Temple's bound with a proved gap for a 12-site piece of the triangular lattice in the Hubbard model

The sites, with one orbital each, lie on a triangular grid:

       1
         2
   3   4   5   6
 7   8       9  10
      11  12

The 17 nearest-neighbour bonds are 1–2, 3–4–5–6, 7–8, 9–10, 11–12, 2–4, 2–5, 3–7, 3–8, 4–8, 5–9, 6–9, 6–10, 8–11 and 9–12. The Hamiltonian is H = −t Σ hᵢⱼ + U Σ nᵢ↑nᵢ↓, where hᵢⱼ = Σσ (c†ᵢσ cⱼσ + h.c.) hops along a bond. Here t = 1 and U = 3, so energies are in units of t.

With six electrons and total spin 0, this finite lattice model has 15,730 multiplets, with energies E₀ ≤ E₁ ≤ …. We bound E₀ from both sides, using only products of the Hamiltonian with vectors.

Bounds are rounded outwards: lower ones (including Temple's ρ) down, and upper ones (the mean energies) up. Differences and percentages come from the printed numbers.

Temple's inequality says that a state with mean energy m and variance σ² gives E₀ ≥ m − σ²/(ρ − m), provided that m < ρ ≤ E₁. It follows from ⟨(H − E₀)(H − ρ)⟩ ≥ 0. A Ritz value for E₁ is an upper bound, so it can't serve as ρ. But the repulsion is positive, so no level Eⱼ falls as U grows, and at U = 0 all are known. The one-electron levels are −3.1967, −2.5133, −1.6576, −1, −0.2445, 0.2365, 0.4789, 1, 1.2566, 1.5944, 1.8424 and 2.2036. Listing their occupations from the lowest up, the free singlets begin:

level | occupations | energy
E₀ | 222 | −14.7352
E₁ | 2211 | −14.0776
E₂ | 2202 | −13.4200
E₃ | 22101 | −13.3221
E₄ | 2121 | −13.2219
E₅ | 221001 | −12.8411
E₆ | 22011 | −12.6645
E₇ | 2210001 | −12.5987
E₈ | 2112 | −12.5643
E₉ | 1221 | −12.5385
E₁₀ | 21201 | −12.4664
E₁₁ | 220101 | −12.1835
E₁₂ | 22100001 | −12.0776

The free E₁ gives ρ = −14.078, but at U = 3 the best trial state has m = −12.9447937, which is above it. So start from E₁₂ ≥ −12.078 and raise U in steps, with the start and the steps planned from the numerical low spectrum up to the final U. Eⱼ ≥ x means that at most j levels lie below x, so finding i of them in a window under x leaves at most j − i below the window, there and at all larger U. Residuals verify each value to 10⁻⁴ (0.6 s in all, without the planning).

U | known | eigenvalues found below that | conclusion
0.1 | E₁₂ ≥ −12.078 | −12.0904 | E₁₁ ≥ −12.091
0.5 | E₁₁ ≥ −12.091 | −12.1081, −12.1797, −12.1811, −12.2050, −12.3111, −12.4346 | E₅ ≥ −12.435
1.15 | E₅ ≥ −12.435 | −12.4424, −12.4987, −12.6033 | E₂ ≥ −12.604
2.1 | E₂ ≥ −12.604 | −12.6283 | E₁ ≥ −12.629

So ρ = −12.629 is valid at U = 3, whereas such a chain from E₁₀ or E₁₁ is estimated to end near −13.04 or −12.74. The trial states are Lanczos vectors grown from the free ground singlet, which has Σ⟨nᵢ↑nᵢ↓⟩ = 0.0115 + 0.1283 + 2×0.0636 + 2×0.0962 + 2×0.0346 + 2×0.1223 + 2×0.0287 = 0.8306, and so m ≈ −14.7352 + 3×0.8306. The tridiagonal matrix begins with −12.24, −4.25, −0.55, −1.18, 3.99 on its diagonal and 2.21, 3.33, 6.52, 6.61 beside it. Lehmann's bound is Temple's for the vector of the same Krylov space that makes it highest. Widths are shares of the 0.701 that m gains in all.

Lanczos steps | m ≥ E₀ | σ² | ρ − m | Temple | width | Lehmann | width
0 | −12.244 | 4.91 | −0.385 | no bound | – | no bound | –
1 | −12.816 | 0.694 | 0.187 | −16.6 | 540% | −16.3 | 497%
2 | −12.878 | 0.234 | 0.249 | −13.82 | 134% | −13.57 | 99%
3 | −12.907 | 0.160 | 0.278 | −13.49 | 83% | −13.21 | 43%
4 | −12.921 | 0.0843 | 0.292 | −13.21 | 41% | −13.07 | 21%
6 | −12.936 | 0.0310 | 0.307 | −13.04 | 15% | −12.976 | 5.7%
8 | −12.9426 | 0.0102 | 0.3136 | −12.976 | 4.8% | −12.956 | 1.9%
10 | −12.9441 | 0.00240 | 0.3151 | −12.9518 | 1.1% | −12.9476 | 0.50%
12 | −12.94455 | 0.000941 | 0.31555 | −12.9476 | 0.44% | −12.9457 | 0.16%
15 | −12.94477 | 0.000135 | 0.31577 | −12.94520 | 0.061% | −12.94497 | 0.029%
20 | −12.9447937 | 0.0000018 | 0.3157937 | −12.944800 | 0.00090% | −12.944797 | 0.00047%

Taking E₀ ≈ −12.9447937, after four steps the upper bound is off by 0.024 and Temple's by 0.27. The inequality allows the admixed states to sit at ρ, 0.316 above E₀, while their typical excitation energy σ²/(m − E₀) is 0.0843/0.024 ≈ 3.5. The numerical E₁ ≈ −12.196 in place of ρ would narrow Temple's last bracket by a factor of 2.37. Temple's last bound is −12.944800, and Lehmann's best gives −12.944797 ≤ E₀ ≤ −12.9447937. This singlet is nondegenerate, with the next at least 0.3157937 higher.